The zero-point energy of springs on an infinite decorated chain of three sites per cell

Each site has a position x and a momentum p = −i∂/∂x. H is the sum of h over all shifts of the site numbers by multiples of 3. Enclose the ground-state energy per cell, e₀, for
  (a) 2h = p₁² + p₂² + p₃² + 2x₁² + x₂² + x₃² + 3(x₁ − x₃)² + (x₂ − x₃)² + (x₂ − x₅)²
  (b) 2h = p₁² + p₂² + p₃² + 3x₁² + 2x₂² + 2x₃² + (x₁ − x₃)² + (x₂ − x₃)² + (x₂ − x₅)²

Bounds are rounded outwards (lower ones down, upper ones up), and the rounded matrix W has its diagonal lowered where the proof needs it. Percentages come from the rounded numbers as printed.

(a) The potential is xᵀKx/2, with K = {K₁₁ = 5, K₁₃ = −3, K₂₂ = 4, K₂₃ = −1, K₂₅ = −1, K₃₃ = 5}, symmetric and periodic, with traces taken per cell. Dropping the springs gives e₀ ≥ 1 + √2/2 ≥ 1.7071, and a product of Gaussians gives e₀ ≤ ½Σ√Kᵢᵢ = 1 + √5 ≤ 3.2361. The exact answer is ½ tr √K, so let W be a rounded, symmetric √K. With A = ∇ + Wx and R = K − W², 2H = A†·A + ΣWᵢᵢ + xᵀRx. If R is diagonally dominant then R ⪰ 0, and ½ tr W is a lower bound. The energy of the state exp(−xᵀWx/2) exceeds that by ¼ tr(RW⁻¹), which is at most (tr R)/(4w) if W ⪰ w > 0.

Take W = {W₁₁ = 2, W₁₃ = −0.7, W₂₂ = 1.7, W₂₃ = −0.3, W₂₅ = −0.3, W₃₃ = 1.9}.
Then R = {R₁₁ = 0.51, R₁₂ = −0.21, R₁₃ = −0.27, R₂₂ = 0.84, R₂₃ = 0.08, R₂₅ = 0.02, R₂₆ = −0.09, R₂₈ = −0.09, R₃₃ = 0.81, R₃₅ = −0.09}, whose diagonal dominates by 0.03, 0.15, 0.28. So e₀ ≥ 2.8. Gershgorin's discs give w = 0.8, and e₀ ≤ 2.8 + 2.16/(4·0.8) = 3.475, which does not improve on the earlier upper bound.

Take W = {W₁₁ = 2.08, W₁₂ = −0.04, W₁₃ = −0.72, W₂₂ = 1.86, W₂₃ = −0.26, W₂₅ = −0.26, W₂₆ = −0.02, W₂₈ = −0.02, W₃₃ = 2.06, W₃₅ = −0.02}.
Then R = {R₁₁ = 0.1536, R₁₂ = −0.0296, R₁₃ = −0.0296, R₁₅ = −0.0248, R₁₆ = −0.0008, R₁₈ = −0.0008, R₂₂ = 0.3344, R₂₃ = −0.02, R₂₄ = −0.0248, R₂₅ = −0.0536, R₂₆ = 0.0104, R₂₇ = −0.0008, R₂₈ = 0.0064, R₂₉ = −0.0104, R₂,₁₁ = −0.0104, R₂,₁₂ = −0.0004, R₂,₁₄ = −0.0004, R₃₃ = 0.1696, R₃₄ = −0.0008, R₃₅ = 0.0104, R₃₆ = −0.0104, R₃₈ = −0.0104, R₃₉ = −0.0004, R₃,₁₁ = −0.0004}, whose diagonal dominates by 0.0416, 0.0496, 0.0544. So e₀ ≥ 3. Gershgorin's discs give w = 0.96, and e₀ ≤ 3 + 0.6576/(4·0.96) = 2537/800 ≤ 3.1713.

Hence 3 ≤ e₀ ≤ 3.1713, a gap of 12% of the upper bound on what the springs add (3.1713 − 1.7071 = 1.4642). Numerically (uncertified) e₀ ≈ 3.0848, so the upper bound has 50% of the slack.

(b) Now K = {K₁₁ = 4, K₁₃ = −1, K₂₂ = 5, K₂₃ = −1, K₂₅ = −1, K₃₃ = 4}. Without springs, e₀ ≥ √2 + √3/2 ≥ 2.2802, and a product of Gaussians gives e₀ ≤ ½Σ√Kᵢᵢ = 2 + √5/2 ≤ 3.1181.

Take W = {W₁₁ = 1.9, W₁₃ = −0.3, W₂₂ = 2, W₂₃ = −0.2, W₂₅ = −0.2, W₃₃ = 1.8}.
Then R = {R₁₁ = 0.3, R₁₂ = −0.06, R₁₃ = 0.11, R₂₂ = 0.88, R₂₃ = −0.24, R₂₅ = −0.2, R₂₆ = −0.04, R₂₈ = −0.04, R₃₃ = 0.63, R₃₅ = −0.04}, whose diagonal dominates by 0.13, 0.02, 0.2. So e₀ ≥ 2.85. Gershgorin's discs give w = 1.3, and e₀ ≤ 2.85 + 1.81/(4·1.3) = 1663/520 ≤ 3.1981, which does not improve on the earlier upper bound.

Take W = {W₁₁ = 1.96, W₁₂ = −0.02, W₁₃ = −0.26, W₂₂ = 2.14, W₂₃ = −0.24, W₂₅ = −0.24, W₂₆ = −0.02, W₂₈ = −0.02, W₃₃ = 1.92, W₃₅ = −0.02}.
Then R = {R₁₁ = 0.0904, R₁₂ = 0.0196, R₁₃ = 0.004, R₁₅ = −0.01, R₁₆ = −0.0004, R₁₈ = −0.0004, R₂₂ = 0.2456, R₂₃ = −0.0404, R₂₄ = −0.01, R₂₅ = 0.008, R₂₆ = 0.0232, R₂₇ = −0.0004, R₂₈ = 0.0276, R₂₉ = −0.0096, R₂,₁₁ = −0.0096, R₂,₁₂ = −0.0004, R₂,₁₄ = −0.0004, R₃₃ = 0.1876, R₃₄ = −0.0004, R₃₅ = 0.0232, R₃₆ = −0.0096, R₃₈ = −0.0096, R₃₉ = −0.0004, R₃,₁₁ = −0.0004}, whose diagonal dominates by 0.0452, 0.0072, 0.056. So e₀ ≥ 3.01. Gershgorin's discs give w = 1.32, and e₀ ≤ 3.01 + 0.5236/(4·1.32) = 3731/1200 ≤ 3.1092.

Hence 3.01 ≤ e₀ ≤ 3.1092, a gap of 12% of the upper bound on what the springs add (3.1092 − 2.2802 = 0.829). Numerically e₀ ≈ 3.0757, so the lower bound has 66% of the slack.